Bound states of a network with five attractive vertices and three leads

The wires are AB, AD, BC, BD, CE, EF, EG, FH of length 1. Half-infinite leads start at F, G and H. A continuous ψ has the energy ∫ψ′² + Σαψ(vertex)², with α = −1 at F; α = −1/2 at A, C, D and E; α = 0 at B; α = 1 at G and H. Count the levels λ = −κ² below the continuum, and bound them.

Bounds on λ and κ are rounded outwards (lower ones down, upper ones up), and for the supersolution κ coth κℓ is rounded down and κ/sinh κℓ up. Percentages and factors come from the printed bounds, and are rounded up.

For given vertex values, named after the vertices, the least energy is approached with ψ linear on the wires and nearly constant on the leads:

3A²/2 + 3B² + 3C²/2 + 3D²/2 + 5E²/2 + F² + 2G² + 2H² − 2AB − 2AD − 2BC − 2BD − 2CE − 2EF − 2EG − 2FH
= 2(G − E/2)² + 2(H − F/2)² + (1/2)(F − 2E)² + (3/2)(A − 2B/3 − 2D/3)² + (5/6)(D − 2B)² − (B + C)² + (5/2)(C − 2E/5)² − (2/5)E².

With two negative squares, there are exactly two negative levels.

Cutting every wire at its midpoint lowers all levels, and forcing ψ = 0 at a vertex's neighbours raises the lowest. Either way, each attractive vertex is left at the centre of a star, whose κ solves one equation.

vertex | cut star | pinned star
A, C, D | κ[2 tanh(κ/2)] = 1/2, κ ≤ 0.723 | unbound: Σ1/ℓ = 2 ≥ 1/2
E | κ[3 tanh(κ/2)] = 1/2, κ ≤ 0.586 | unbound: Σ1/ℓ = 3 ≥ 1/2
F | κ[1 + 2 tanh(κ/2)] = 1, κ ≤ 0.624 | unbound: Σ1/ℓ = 2 ≥ 1

So λ₁ ≥ −0.523. No pinned star binds, though the network does.

For given vertex values, the least energy plus κ²∫ψ² is a quadratic form. Its matrix Q has the diagonal α + κ×(leads) + Σκ coth κℓ and the off-diagonals −κ/sinh κℓ. At κ = 0.54, (κ coth κℓ, κ/sinh κℓ) is (1.095, 0.954) for ℓ = 1. Rounded down and applied to (60, 46, 38, 60, 21, 15, 8, 6), Q gives

A: 1.690×60 − 0.954×(46 + 60) = 0.276
B: 3.285×46 − 0.954×(60 + 38 + 60) = 0.378
C: 1.690×38 − 0.954×(46 + 21) = 0.302
D: 1.690×60 − 0.954×(60 + 46) = 0.276
E: 2.785×21 − 0.954×(38 + 15 + 8) = 0.291
F: 1.730×15 − 0.954×(21 + 6) = 0.192
G: 2.635×8 − 0.954×21 = 1.046
H: 2.635×6 − 0.954×15 = 1.5

Such a positive vector with no negative row (a supersolution) makes Q positive semidefinite, so λ₁ ≥ −0.2916. In general Q has one negative pivot for each level below −κ². Take the pivots from A to H.

At κ = 0.531 they are 1.68, 2.74, 1.35, 0.125, 1.02, 0.819, 0.747, 0.052, and at 0.53 the negative one is H's −0.55, so −0.2820 ≤ λ₁ ≤ −0.2809.
At κ = 0.0826 they are 1.50, 2.34, 1.08, −0.802, 2.12, 0.616, 1.25, 0.00024, and at 0.0825 the negative ones are D's −0.80 and H's −0.00049, so −0.006823 ≤ λ₂ ≤ −0.006806.

Against those upper bounds, κ² of the deepest cut stars overstates the binding energies by at most 87% and a factor of 77, and the supersolution, with κ set just above the numerical ground state's, overstates the first by at most 3.9%.

With R the inverse of the zero-energy form's matrix, changing one α by −1/Rᵥᵥ makes that form singular, and a level passes through zero.

vertex | α | Rᵥᵥ | the count becomes
A | −1/2 | −14/5 | 1 for α ≥ −1/7 ≈ −0.143
B | 0 | −1 | 1 for α ≥ 1
C | −1/2 | 0 | 2 for every α
D | −1/2 | −14/5 | 1 for α ≥ −1/7 ≈ −0.143
E | −1/2 | −5/2 | 1 for α ≥ −1/10 ≈ −0.100
F | −1 | −8 | 1 for α ≥ −7/8 ≈ −0.875
G | 1 | −1/8 | 1 for α ≥ 9
H | 1 | −3/2 | 1 for α ≥ 5/3